The best shape of cluster for the t–J model on a two-dimensional net with pentagons and three sites per cell at n = 5/6

Spin-½ electrons move on an infinite two-dimensional lattice with sites A, B and C in each cell, and the operators c are projected so that no site is doubly occupied. Each cell's bonds, with the far end's cell offset in brackets, are of two types:
  α: A–B, B–C, B–A(1,0), C–B(1,1)
  β: B–B(0,1)
Coordination numbers are 2 for A and C, and 6 for B.

  H = Σ_bonds [−t T_ij + J(S_i·S_j − (1/4) n_i n_j)],

with T_ij = Σ_σ (c†_iσ c_jσ + h.c.), n_i = n_i↑ + n_i↓ and S_i the spin at i. Here t = 1 and J = 0.3. There are n = 5/6 electrons per site, or 5/2 per cell, and e is the ground-state energy per site.

Which of these clusters of seven sites gives the highest lower bound on e? Sites are named by position, so B10 is site B of cell (1,0).
  (a) A00 B00 B01 B02 B03 B04 B05
  (b) B00 C00 B01 B02 B03 B04 B11
  (c) B00 B01 C01 B02 B03 B04 A12
  (d) A00 B00 C00 B01 B02 B03 A13
  (e) C00 B10 A11 B11 C11 B12 A21
  (f) B00 C00 B01 B02 A11 B11 B12
  (g) A00 B00 C00 B01 A10 A11 B11
  (h) B00 C00 B01 C01 A10 A11 B11
  (i) B00 C00 B01 C01 A11 B11 B12

Bounds are rounded outwards (lower ones down, upper ones up). Gaps come from the printed numbers.

Averaging a ground state over the lattice's symmetries keeps its energy and gives equivalent terms equal means. The equivalent sites are A ~ C. So if a cluster operator h has the same total coefficient, for each type of term, as one cell of H − μ Σ n_i, then 3e − 2.5μ = ⟨h⟩, which is at least the lowest level λ of h over all sectors of particle number and Sᶻ. Each bound has its own best μ, and a cluster's means refer to a mixture of the lowest states of h with the right density. A cell has four α bonds and one β bond, so with the sites numbered as listed, equal weights are:
cluster | bonds | shape | weight of a bond (α, β) | of a site (A, B)
(a) | α 12, β 23 34 45 56 67 | path | 4, 1/5 | 2, 1/6
(b) | α 12 27, β 13 34 45 56 | path | 2, 1/4 | 2, 1/6
(c) | α 23 47, β 12 24 45 56 | tree | 2, 1/4 | 1, 1/5
(d) | α 12 23 67, β 24 45 56 | tree | 4/3, 1/3 | 2/3, 1/4
(e) | α 14 34 45 47, β 24 46 | star | 1, 1/2 | 1/2, 1/3
(f) | α 12 26 35 56, β 13 34 67 | 5-ring, two dangling sites | 1, 1/3 | 1, 1/5
(g) | α 12 23 25 37 46 67, β 24 | 5-ring, two dangling sites | 2/3, 1 | 1/2, 1/3
(h) | α 12 15 27 34 36 67, β 13 | 5-ring, two dangling sites | 2/3, 1 | 1/2, 1/3
(i) | α 12 26 34 35 47 56, β 13 67 | two 5-rings | 2/3, 1/2 | 2/3, 1/4

Upper bounds come from trial states. Uncorrelated sites, filled at random, have energy −25/288. A Fermi sea with one fixed spin direction on each site in a tripled cell (a net spin of 0.31 per site, densities that differ by up to 0.40 on equivalent sites) gives e ≤ −0.4781. Separate strips holding 13/15 of the bonds, in matrix-product states of bond dimension 120, give e ≤ −0.5580. A gap is the distance from a lower bound to −0.5580, relative to the energy −25/288 + 0.5580 ≈ 0.4712 gained over the uncorrelated sites.

Each bound is at its best μ. N lists the particle numbers in one optimal mixture, with uncertified probabilities.
cluster | equal weights | optimized weights | gap | N | seconds
(a) | −1.1025 | −0.9006 | 73% | 5 (0.75), 6 (0.25) | 0.4
(b) | −0.9613 | −0.8532 | 63% | 4 (0.01), 5 (0.71), 6 (0.28) | 0.4
(c) | −0.9634 | −0.8642 | 65% | 5 (0.57), 6 (0.43) | 0.3
(d) | −0.9317 | −0.8161 | 55% | 5 (0.45), 6 (0.55) | 0.3
(e) | −0.8084 | −0.7244 | 35% | 5 (0.30), 6 (0.70) | 0.1
(f) | −0.7947 | −0.7490 | 41% | 5 (0.55), 6 (0.45) | 0.3
(g) | −0.7890 | −0.7509 | 41% | 5 (0.29), 6 (0.71) | 0.2
(h) | −0.7975 | −0.7583 | 43% | 5 (0.28), 6 (0.72) | 0.2
(i) | −0.7375 | −0.7271 | 36% | 5 (0.48), 6 (0.52) | 0.2

Cluster (e) is best after optimization, while with equal weights (i) is best. More bonds do not settle it: (i) has 8, against 6 in (e). Reweighting helps (a) most, by 0.2019.

The weights of (a), at μ = 2.57, round to
  h = −4 T_12 − 0.19 T_23 − 0.31 T_34 − 0.28 T_45 − 0.17 T_56 − 0.05 T_67 + 1.2 S_1·S_2 + 0.27 S_2·S_3 + 0.04 S_3·S_4 − 0.01 S_4·S_5 − 0.3 n_1 n_2 − 0.03 n_2 n_3 − 0.04 n_3 n_4 + 0.02 n_4 n_5 − 0.005 n_5 n_6 − 0.02 n_6 n_7 − 5.14 n_1 − 1.45 n_2 − 0.26 n_3 − 0.38 n_4 − 0.32 n_5 − 0.14 n_6 − 0.02 n_7.
With 0, 1, 2, … electrons the lowest levels are about 0.00, −7.70, −8.49, −8.91, −9.082, −9.126, −9.131, −9.03. The proved minimum gives e ≥ [−9.1311 + 2.57 × 2.5]/3 ≥ −0.9021. A separate certificate, not shown, has less rounded coefficients, and its own minimum over all particle numbers gives −0.9006.

The weights of (i), at μ = 1.97, round to
  h = −1.13(T_12 + T_47)/2 − 1.31(T_26 + T_34)/2 − 1.56(T_35 + T_56)/2 − (T_13 + T_67)/2 + 0.29(S_1·S_2 + S_4·S_7)/2 + 0.35(S_2·S_6 + S_3·S_4)/2 + 0.56(S_3·S_5 + S_5·S_6)/2 + 0.3(S_1·S_3 + S_6·S_7)/2 + 0.22(n_1 n_2 + n_4 n_7)/2 − 0.02(n_2 n_6 + n_3 n_4)/2 − 0.5(n_3 n_5 + n_5 n_6)/2 − 0.075(n_1 n_3 + n_6 n_7)/2 − 2.78(n_2 + n_4)/2 − 1.16 n_5 − 1.07(n_1 + n_7)/2 − 0.9(n_3 + n_6)/2.
The levels are about 0.00, −2.38, −4.42, −5.91, −6.68, −7.107, −7.106, −6.82. The proved minimum gives e ≥ [−7.1066 + 1.97 × 2.5]/3 = −0.7272. A separate certificate with less rounded coefficients gives −0.7271.

For (e), at μ = 1.75, h is the sum over rows of the coefficient times the average of the operators.
operators | equal share | mean at equal shares (uncertified) | optimized coefficient, rounded
n_i on B, total −1.75:
  n_2, n_6 | 2/3 | 0.97 | 0
  n_4 | 1/3 | 0.55 | −1.75
The terms that leave no choice add −4(T_14 + T_34 + T_45 + T_47)/4 − (T_24 + T_46)/2 + 1.2(S_1·S_4 + S_3·S_4 + S_4·S_5 + S_4·S_7)/4 − 0.3(n_1 n_4 + n_3 n_4 + n_4 n_5 + n_4 n_7)/4 + 0.3(S_2·S_4 + S_4·S_6)/2 − 0.075(n_2 n_4 + n_4 n_6)/2 − 3.5(n_1 + n_3 + n_5 + n_7)/4.
The levels are about 0.00, −3.45, −4.97, −5.67, −6.40, −6.549, −6.548, −6.14. The proved minimum gives e ≥ [−6.5486 + 1.75 × 2.5]/3 ≥ −0.7246. A separate certificate with less rounded coefficients gives −0.7244. Equal weights let ⟨n_2⟩ exceed ⟨n_4⟩ by 0.42, and the optimum brings both to about 0.70.

The gap 0.1664 of (e) splits among the terms of H by the difference of their uncertified means:
term | coefficient per site | mean in the bound | in the best trial state | part of the gap
T_ij on α bonds | −4/3 | 0.3441 | 0.2625 | 0.109
T_ij on β bonds | −1/3 | 0.4372 | 0.2413 | 0.065
S_i·S_j on α bonds | 0.4 | −0.1096 | −0.1174 | −0.003
n_i n_j on α bonds | −0.1 | 0.6020 | 0.6280 | −0.003
S_i·S_j on β bonds | 0.1 | −0.0458 | −0.0499 | −0.0004
n_i n_j on β bonds | −0.025 | 0.4492 | 0.5118 | −0.002

Two shapes can share H, each adding its own λ. Pairing (e) with (i) gives −0.7104, with (f) −0.7164, with (g) −0.7171 and with (h) −0.7183, and pairing it with (a), (b), (c) or (d) gains nothing at this precision.

Result: −0.7104 ≤ e ≤ −0.5580, a gap of 32%. The lower bound comes from pairing (e) with (i), by a separate certificate that is not shown. The best mean-field energy found, −0.4781, is too high by 0.0799 to 0.2323.

With J tripled, the optimized bounds become (a) −1.4545, (b) −1.3281, (c) −1.3928, (d) −1.2217, (e) −0.9816, (f) −1.1492, (g) −1.0859, (h) −1.1415 and (i) −1.1115, so the lead is unchanged.